The hyperfine ground state of a metal ion with 19 nuclei

A spin 1/2, S₁, has H = Σ A S₁·I (model values, MHz) with 1 × ⁵¹V (I = 7/2, A = 24), 2 × ³¹P (I = 1/2, A = 20), 4 × ³¹P (I = 1/2, A = 15), 2 × ³¹P (I = 1/2, A = 10), 2 × ¹⁹F (I = 1/2, A = 2), 6 × ¹⁹F (I = 1/2, A = −3) and 2 × ³¹P (I = 1/2, A = −4). Bound the lowest energy E₀.

Bounds are rounded outwards (lower ones down, upper ones up), term by term in the sums for δ. Errors come from the printed bounds.

E₀ is at least the sum of the minima of H's parts, and for spins a ≤ b a dot product lies between −a(b+1) and ab. Nucleus by nucleus, E₀ ≥ −24×(1/2)×(7/2 + 1) − 2×20×(1/2)×(1/2 + 1) − 4×15×(1/2)×(1/2 + 1) − 2×10×(1/2)×(1/2 + 1) − 2×2×(1/2)×(1/2 + 1) − 6×3×(1/2)×(1/2) − 2×4×(1/2)×(1/2) = −153.5.

Call the groups' total spins S₂ to S₈. A star of bonds has no sign problem, so by Perron–Frobenius the ground state has each at its largest size, K = 7/2 for S₂, 2×1/2 = 1 for S₃, 4×1/2 = 2 for S₄, 2×1/2 = 1 for S₅, 2×1/2 = 1 for S₆, 6×1/2 = 3 for S₇ and 2×1/2 = 1 for S₈. Lieb–Mattis gives its total spin, S = |7/2 + 1 + 2 + 1 + 1 − 3 − 1 − 1/2| = 4. The collinear state gives E₀ ≤ −(1/2)×(24×7/2 + 20×1 + 15×2 + 10×1 + 2×1 + 3×3 + 4×1) = −79.5, and group by group E₀ ≥ −24×(1/2)×(7/2 + 1) − 20×(1/2)×(1 + 1) − 15×(1/2)×(2 + 1) − 10×(1/2)×(1 + 1) − 2×(1/2)×(1 + 1) − 3×(1/2)×3 − 4×(1/2)×1 = −115.

Slice the couplings into nested layers, each with one coupling to a sum of spins S(…):
  4 S₁·S₂ ≥ −4×(1/2)×(7/2 + 1) = −9
  5 S₁·S(2,3) ≥ −5×(1/2)×(9/2 + 1) = −13.75
  5 S₁·S(2,3,4) ≥ −5×(1/2)×(13/2 + 1) = −18.75
  8 S₁·S(2,3,4,5) ≥ −8×(1/2)×(15/2 + 1) = −34
  2 S₁·S(2…6) ≥ −2×(1/2)×(17/2 + 1) = −9.5
  −3 S₁·S₇ ≥ −3×(1/2)×3 = −4.5
  −4 S₁·S₈ ≥ −4×(1/2)×1 = −2
So E₀ ≥ −91.5.

The negative couplings give at least −6.5, and the positive ones can be treated better. For spin 1/2 and A > 0 the ground state has every group up and the central spin down, mixed with single flip-flops. Its energy is −ΣAK/2 − δ, where the secular equation reads δ = Σ A²K/(2ΣAK + 2δ − A). Here 2ΣAK = 292 and A²K = 24²×7/2 = 2016, 20²×1 = 400, 15²×2 = 450, 10²×1 = 100, 2²×1 = 4. The right side falls with δ, so upper and lower bounds alternate, starting from half the largest A:
  δ ≤ 12 gives δ ≥ 2016/292 + 400/296 + 450/301 + 100/306 + 4/314 ≥ 6.9 + 1.35 + 1.49 + 0.32 + 0.01 = 10.07
  δ ≥ 10.07 gives δ ≤ 2016/288.14 + 400/292.14 + 450/297.14 + 100/302.14 + 4/310.14 ≤ 7 + 1.37 + 1.52 + 0.34 + 0.02 = 10.25
  δ ≤ 10.25 gives δ ≥ 2016/288.5 + 400/292.5 + 450/297.5 + 100/302.5 + 4/310.5 ≥ 6.987 + 1.367 + 1.512 + 0.33 + 0.012 = 10.208
  δ ≥ 10.208 gives δ ≤ 2016/288.416 + 400/292.416 + 450/297.416 + 100/302.416 + 4/310.416 ≤ 6.99 + 1.368 + 1.514 + 0.331 + 0.013 = 10.216
So E₀ ≥ −6.5 − (292/4 + 10.216) = −89.716.

From above, couple spins of sizes a and b to c (a ⊗ b → c), step by step. In a coupled state Sᵢ acts as gᵢS(X) (projection theorem), with g = 1 at first. Joining X to Y adds the energy G times the product S(X)·S(Y), where G = Σ A gᵢgⱼ over the bonds between them:
  Align S(2,3,4,5) to 15/2: g = 2/15 for spin 1, 4/15 for spin 2 and 7/15 for spin 7/2.
  Align S(7,8) to 4: g = 1/4 for spin 1 and 3/4 for spin 3.
  S₁ with S(2,3,4,5), 1/2 ⊗ 15/2 → 7: product (56 − 0.75 − 63.75)/2 = −4.25, G = 24×(7/15) + 20×(2/15) + 15×(4/15) + 10×(2/15) = 19.2, energy −81.6; g scales by (0.75 − 4.25)/56 = −1/16 and 17/16.
  S(1…5) with S₆, 7 ⊗ 1 → 8: product (72 − 56 − 2)/2 = 7, G = 2×(−1/16) = −0.125, energy −0.875; g scales by (56 + 7)/72 = 7/8 and 1/8.
  S(1…6) with S(7,8), 8 ⊗ 4 → 4: product (20 − 72 − 20)/2 = −36, G = −3×(−7/128)×(3/4) − 4×(−7/128)×(1/4) = 91/512, energy −819/128.
So E₀ ≤ −81.6 − 0.875 − 819/128 < −88.873, with S = 4.

Diagonalizing 2827 states certifies −89.615 ≤ E₀ ≤ −89.614 MHz. Measured from the upper end, and relative to the 10.114 that it gains below the collinear state, the errors are 632% for nuclei, 251% for groups, 19% for layers, 1.0% for δ and 7.3% for the coupled state. At total Sᶻ = 4, ⟨Sᶻ⟩ ≈ −0.386 for S₁, 3.050 for S₂, 0.877 for S₃, 1.772 for S₄, 0.898 for S₅, 0.960 for S₆, −2.380 for S₇ and −0.792 for S₈, which add up to it apart from rounding.